Boundary terms in a cluster bound for the extended Hubbard model on the Union Jack lattice at n = 5/4

Spin-½ electrons move on an infinite two-dimensional lattice with sites A and B in each cell. Each cell's bonds, with the far end's cell offset in brackets, are of two types:
  α (half-diagonals): A–B, B–A(1,0), B–A(0,1), B–A(1,1), with t = 1, V = 1
  β (sides): A–A(1,0), A–A(0,1), with t = 0.25, V = 0.25
Coordination numbers are 8 for A, and 4 for B.

  H = Σ_bonds [−t T_ij + V n_i n_j] + Σ_sites U d_i,

with T_ij = Σ_σ (c†_iσ c_jσ + h.c.), n_i = n_i↑ + n_i↓ and d_i = n_i↑ n_i↓. Here U = 4. There are n = 5/4 electrons per site, or 5/2 per cell, and e is the ground-state energy per site.

Take the cluster B00 A01 B01 A10 B10 A11, with sites numbered 1 to 6 in that order. Sites are named by position, so B10 is site B of cell (1,0). Which equalities between the means of equivalent operators raise its lower bound on e most, starting from equal weights?

Bounds are rounded outwards (lower ones down, upper ones up). Gaps and percentages come from the printed numbers.

Averaging a ground state over the lattice's symmetries keeps its energy and gives equivalent terms equal means. So if a cluster operator h has the same total coefficient, for each type of term, as one cell of H − μ Σ n_i, then 2e − 2.5μ = ⟨h⟩, which is at least the lowest level λ of h over all sectors of particle number and Sᶻ. Each bound has its own best μ, and a cluster's means refer to a mixture of the lowest states of h with the right density. The cluster has the bonds α 12 14 16 23 36 45 56, β 26 46. Equal weights give
  h = −(4/7)(T_12 + T_14 + T_16 + T_23 + T_36 + T_45 + T_56) − 0.25(T_26 + T_46) + (4/3)(d_1 + d_2 + d_3 + d_4 + d_5 + d_6) + (4/7)(n_1 n_2 + n_1 n_4 + n_1 n_6 + n_2 n_3 + n_3 n_6 + n_4 n_5 + n_5 n_6) + 0.25(n_2 n_6 + n_4 n_6) − μ[(1/3)(n_1 + n_2 + n_3 + n_4 + n_5 + n_6)],
and e ≥ 2.4165 at μ ≈ 9.32. The largest sector has 400 states. Some of the means that should agree are (uncertified)
  d_2 0.271, d_6 0.028;
  d_1 0.400, d_3 0.748;
  T_12 1.135, T_16 0.449, T_23 0.466, T_36 0.907;
  n_1 n_2 1.375, n_1 n_6 0.428, n_2 n_3 1.987, n_3 n_6 0.529;
  n_2 1.179, n_6 0.364;
  n_1 1.303, n_3 1.738.

Upper bounds come from trial states. Uncorrelated sites, filled at random so as to minimize just the on-site terms, have energy 289/64. A Hartree–Fock state (local spins up to 0.28, a net spin of 0.12 per site) gives e ≤ 3.1761. Separate strips holding 7/9 of the bonds, in matrix-product states of bond dimension 50, give e ≤ 3.2595. A gap is the distance from a lower bound to 3.1761, relative to the energy 289/64 − 3.1761 ≈ 1.3395 gained over the uncorrelated sites.

If operators F and G are equivalent in the lattice, a multiple of F − G may be added to h, and the best one forces ⟨F⟩ = ⟨G⟩. Below, operators are averaged over the permutations generated by (2 4)(3 5). We write S_i for the spin at i, X_ij = Σ_σ (c†_iσ c_jσ + h.c.) n_i,−σ, Y_ij = Σ_σ (c†_iσ c_jσ + h.c.)(n_i,−σ − n_j,−σ)² and S_ij = ½ c†_i σ c_j + h.c. (σ being the Pauli matrices). For the five types of operator whose means disagree most, among simple ones on up to three orbitals, imposing just the most violated relation gives
  n_1 n_2 n_3 − n_1 n_3 n_6, with mean 1.691: e ≥ 2.6045;
  n_2 n_3 − n_1 n_6, with mean 1.559: e ≥ 2.6488;
  n_3 T_12 − n_1 T_23, with mean 1.302: e ≥ 2.4848;
  n_2 T_36 − n_6 T_23, with mean 0.974: e ≥ 2.5196;
  n_2 − n_6, with mean 0.815: e ≥ 2.6409.
Each step below makes such trials and keeps the best, reoptimizing all coefficients. An arrow is a translation, and ~ another symmetry.
step | F | G | their sites | ⟨F⟩, ⟨G⟩ before | both after | lower bound | its rise as a share of the starting gap
1 | n_2 n_3 | n_1 n_6 | A01 B01 ~ B00 A11 | 1.987, 0.428 | 1.367 | 2.6488 | 31%
2 | T_23 | T_16 | A01 B01 ~ B00 A11 | 1.057, 0.658 | 0.895 | 2.6799 | 4.1%
3 | X_36 | X_12 | B01 A11 ~ B00 A01 | 0.752, 0.597 | 0.644 | 2.6905 | 1.4%
4 | d_3 T_16 | d_1 T_36 | B01 B00 A11 ~ B00 B01 A11 | 0.678, 0.511 | 0.563 | 2.6984 | 1.0%
5 | d_3 T_12 | d_1 T_23 | B01 B00 A01 ~ B00 A01 B01 | 0.641, 0.493 | 0.554 | 2.7040 | 0.7%
6 | n_2 T_36 | n_6 T_12 | A01 B01 A11 ~ A11 B00 A01 | 0.888, 0.794 | 0.850 | 2.7075 | 0.5%
7 | n_1 d_6 | n_1 d_2 | B00 A11 ~ B00 A01 | 0.211, 0.164 | 0.188 | 2.7109 | 0.4%
8 | X_32 | X_16 | B01 A01 ~ B00 A11 | 0.734, 0.665 | 0.693 | 2.7171 | 0.8%
9 | X_23 | X_61 | A01 B01 ~ A11 B00 | 0.476, 0.408 | 0.432 | 2.7198 | 0.4%
10 | Y_23 | Y_16 | A01 B01 ~ B00 A11 | 0.548, 0.509 | 0.522 | 2.7228 | 0.4%
11 | X_26 | X_62 | A01 A11 ~ A11 A01 | 0.125, 0.090 | 0.104 | 2.7247 | 0.3%
12 | n_2 S_1·S_6 | n_2 S_3·S_6 | A01 B00 A11 ~ A01 B01 A11 | −0.076, −0.104 | −0.089 | 2.7261 | 0.2%
13 | n_3 T_16 | n_1 T_36 | B01 B00 A11 ~ B00 B01 A11 | 1.400, 1.369 | 1.378 | 2.7272 | 0.1%
14 | S_6·S_12 | S_6·S_23 | A11 B00 A01 ~ A11 A01 B01 | 0.015, −0.009 | 0.012 | 2.7287 | 0.2%
15 | d_3 T_26 | d_1 T_26 | B01 A01 A11 ~ B00 A01 A11 | −0.140, −0.163 | −0.167 | 2.7298 | 0.1%

Steps 3, 4, 5, 6, 7, 8, 9, 10, 11, 12, 13, 14 and 15 bring in operators that h did not contain. Rounded to three decimals, the final certificate, at μ = 9.72, adds to h
  0.472(n_2 n_3 − n_1 n_6) − 0.189(T_23 − T_16) + 0.41(X_36 − X_12) − 0.038(d_3 T_16 − d_1 T_36) + 0.167(d_3 T_12 − d_1 T_23) + 0.18(n_2 T_36 − n_6 T_12) + 0.43(n_1 d_6 − n_1 d_2) + 0.641(X_32 − X_16) + 0.522(X_23 − X_61) + 0.253(Y_23 − Y_16) + 0.256(X_26 − X_62) + 0.393(n_2 S_1·S_6 − n_2 S_3·S_6) + 0.209(n_3 T_16 − n_1 T_36) + 0.264(S_6·S_12 − S_6·S_23) + 0.204(d_3 T_26 − d_1 T_26).
With 0, 1, 2, … electrons the lowest levels are about 0.00, −4.77, −9.79, −12.92, −15.54, −17.34, −18.64, −18.840, −18.841, −18.51, −17.86, −16.01, −12.88. The proved minimum gives e ≥ [−18.8409 + 9.72 × 2.5]/2 ≥ 2.7295. A separate certificate, not shown, has less rounded coefficients, and its own minimum over all particle numbers gives 2.7298.

Optimizing the weights of H's terms imposes 10 relations and gives 2.7346. Whole families, with P_ij = c†_i↑ c†_i↓ c_j↓ c_j↑ + h.c. and R_kij = c†_k↑ c†_k↓ (c_i↓ c_j↑ + c_j↓ c_i↑) + h.c., add to that:
family | more relations | lower bound | share of that gap closed
+ S_k·S_ij | 8 | 2.7391 | 1.0%
+ n_k S_i·S_j | 8 | 2.7384 | 0.9%
+ d_k S_i·S_j | 8 | 2.7383 | 0.8%
+ X_ij | 8 | 2.7380 | 0.8%
+ n_i d_j | 8 | 2.7365 | 0.4%
+ n_k T_ij | 8 | 2.7365 | 0.4%
+ d_k T_ij | 8 | 2.7364 | 0.4%
+ S_i·S_j | 3 | 2.7364 | 0.4%
+ d_i d_j | 3 | 2.7362 | 0.4%
+ Y_ij | 3 | 2.7362 | 0.4%
+ R_kij | 8 | 2.7356 | 0.2%
+ n_k n_i n_j | 2 | 2.7349 | 0.1%
+ the families on up to two orbitals together | 28 | 2.7401 | 1.2%
+ the families on up to three orbitals together | 78 | 2.7472 | 2.9%
The first eight families' largest mismatches at the optimized weights are S_3·S_26 −0.106 against S_1·S_26 −0.136; n_3 S_1·S_6 −0.143 against n_1 S_2·S_3 −0.184; d_3 S_1·S_2 −0.064 against d_1 S_3·S_6 −0.079; X_21 0.458 against X_23 0.399; n_3 d_2 0.182 against n_1 d_2 0.173; n_2 T_36 0.867 against n_2 T_16 0.830; d_6 T_12 0.116 against d_2 T_16 0.095; S_1·S_6 −0.078 against S_2·S_3 −0.106.
The family P_ij, with three relations, gains next to nothing alone and has no row. The last row took 5 s from a warm start, and the 15 chosen relations reach 95% of its gain over their starting point.

The gap 0.4289 of the best bound splits among the terms of H by the difference of their uncertified means:
term | coefficient per site | mean in the bound | in the best trial state | part of the gap
d_i on A | 2 | 0.1598 | 0.1033 | −0.113
d_i on B | 2 | 0.5568 | 0.6750 | 0.236
T_ij on α bonds | −2 | 0.8532 | 0.6464 | 0.414
n_i n_j on α bonds | 2 | 1.3860 | 1.3547 | −0.063
T_ij on β bonds | −0.25 | −0.0507 | −0.0931 | 0.011
n_i n_j on β bonds | 0.25 | 0.9436 | 0.7184 | −0.056

Result: 2.7472 ≤ e ≤ 3.1761, a gap of 32%. The lower bound comes from adding the families on up to three orbitals together, by a separate certificate that is not shown.